Certifying the spin gap of a 12-site piece of the square lattice in the Hubbard model

The sites, with one orbital each, lie on a square grid:

 1   2   3   4   5
 6       7   8   9
10  11  12

The 14 nearest-neighbour bonds are 1–2–3–4–5, 7–8–9, 10–11–12, 1–6, 3–7, 4–8, 5–9, 6–10 and 7–12. The Hamiltonian is H = −t Σ hᵢⱼ + Σ εᵢnᵢ + U Σ nᵢ↑nᵢ↓, where hᵢⱼ = Σσ (c†ᵢσ cⱼσ + h.c.) hops along a bond. Here t = 1 and U = 4, so energies are in units of t. The site energy εᵢ is 3 on sites 6 and 10, and 0 elsewhere.

For 10 electrons in this finite lattice model, E(S) is the lowest energy with total spin S. Which spin lies lowest, and by how much?

Bounds are rounded outwards (lower ones down, upper ones up). Gaps and ratios come from the rounded numbers.

The one-electron levels are −2.5590, −1.5461, −1.3763, −0.7442, −0.3774, 0.2450, 0.4834, 1.1123, 1.4695, 2.4920, 2.5505 and 4.2504, so 10 free electrons close a shell below a gap of 0.6224. Site by site, the frontier orbitals are (0.31, 0.05, −0.29, −0.45, −0.33, 0.07, 0.29, 0.45, 0.33, −0.07, −0.31, −0.05) at −0.3774 and (0.25, −0.20, −0.20, 0.45, −0.36, 0.14, −0.20, 0.45, −0.36, 0.14, 0.25, −0.20) at 0.2450. The table has the first four of the six possible spins.

S | multiplets | free electrons | E(S) ≤ (Lanczos vector)
0 | 169,884 | −13.21 | −6.658
1 | 283,140 | −12.58 | −6.350
2 | 141,570 | −11.36 | −5.701
3 | 30,030 | −8.87 | −4.584

The trial states suggest Δ = E(1) − E(0) ≈ 0.308, but a positive lower bound on Δ needs a lower bound on E(1) above −6.658. We minimize ⟨H⟩ over moments for which ⟨A†B⟩ is a positive semidefinite matrix, and verify the dual solution in interval arithmetic. The sector enters as ⟨A†Z⟩ = 0 for Z = Σnᵢ − 10 and the total Sᶻ − S and S⁺, which annihilate a multiplet's top state. Moments are averaged over the symmetry (1↔11, 2↔12, 3↔7, 4↔8, 5↔9, 6↔10). Rung 0 draws A and B from 1, cᵢσ, nᵢ, nᵢ↑nᵢ↓, cᵢ↑cᵢ↓ and the spins Sᵢ, and each later rung adds a family, all together with adjoints, spin-rotated images and i ↔ j.

rung | added | moments | seconds | E(0) ≥ | E(1) ≥ | Δ ≥ | Δ ≤
0 | – | 258 and 468 | 0.2 | −13.180 | −12.569 | −5.911 | 6.830
1 | nᵢ↓cᵢ↑ on the 12 sites | 360 and 672 | 0.3 | −7.857 | −7.581 | −0.923 | 1.507
2 | Sᶻᵢcⱼ↑ + S⁻ᵢcⱼ↓ on the 14 bonds | 817 and 1616 | 2.9 | −7.166 | −6.905 | −0.247 | 0.816
3 | Sᶻᵢcₖ↑ + S⁻ᵢcₖ↓ on the 16 pairs i, k two bonds apart | 1707 and 3558 | 19 | −6.983 | −6.758 | −0.100 | 0.633

No rung proves Δ > 0: the last leaves 0.408 between the bounds on E(1), which is 1.3 times the expected gap. The differences of each rung's two lower bounds, 0.276, 0.261 and 0.225 from rung 1 on, are only estimates. At rung 2, a rotation-invariant mixture with only ⟨S²⟩ ≥ 2 has 817 moments and gives E(1) ≥ −7.185, a loss of 0.280. Keeping Sᶻ = 1 but dropping the condition on S⁺ gives −6.919, a loss of 0.014.

Some uncertified moments at rung 3, beside the symmetry-averaged trial states', are:

moment | S = 0, optimum | S = 0, trial | S = 1, optimum | S = 1, trial
⟨Sᶻ₁⟩ | 0.000 | 0.000 | 0.108 | 0.109
⟨Sᶻ₂⟩ | 0.000 | 0.000 | 0.021 | −0.018
⟨Sᶻ₃⟩ | 0.000 | 0.000 | 0.059 | 0.083
⟨Sᶻ₄⟩ | 0.000 | 0.000 | 0.155 | 0.192
⟨Sᶻ₅⟩ | 0.000 | 0.000 | 0.120 | 0.113
⟨Sᶻ₆⟩ | 0.000 | 0.000 | 0.037 | 0.021
⟨h₁₂⟩ | 1.202 | 1.269 | 1.116 | 1.173
⟨h₁₆⟩ | 0.750 | 0.702 | 0.753 | 0.703
⟨h₂₃⟩ | 0.884 | 0.789 | 0.940 | 0.890
⟨h₃₄⟩ | 0.901 | 0.868 | 0.795 | 0.727
⟨h₃₇⟩ | 0.763 | 0.808 | 0.771 | 0.792
⟨h₄₅⟩ | 0.962 | 0.962 | 0.797 | 0.702
⟨h₄₈⟩ | 0.439 | 0.400 | 0.628 | 0.652
⟨h₅₉⟩ | 0.852 | 0.838 | 0.946 | 1.000
electrons per orbital at −0.7442 | 1.673 | 1.663 | 1.581 | 1.567
electrons per orbital at −0.3774 | 1.421 | 1.429 | 1.178 | 1.113
electrons per orbital at 0.2450 | 0.567 | 0.539 | 0.816 | 0.864
electrons per orbital at 0.4834 | 0.329 | 0.338 | 0.405 | 0.422

For other values of U the first rungs give these lower bounds on Δ.

U | E(0) ≤ | E(1) ≤ | difference | rung 1 | rung 2
−8 | −43.688 | −38.539 | 5.149 | 3.163 | 3.629
−2 | −18.916 | −17.820 | 1.096 | 0.425 | 0.549
1 | −10.984 | −10.492 | 0.492 | 0.258 | 0.372
2 | −9.174 | −8.772 | 0.402 | −0.195 | 0.118
8 | −4.256 | −4.024 | 0.232 | −1.602 | −0.584
16 | −2.629 | −2.484 | 0.145 | −2.065 | −0.754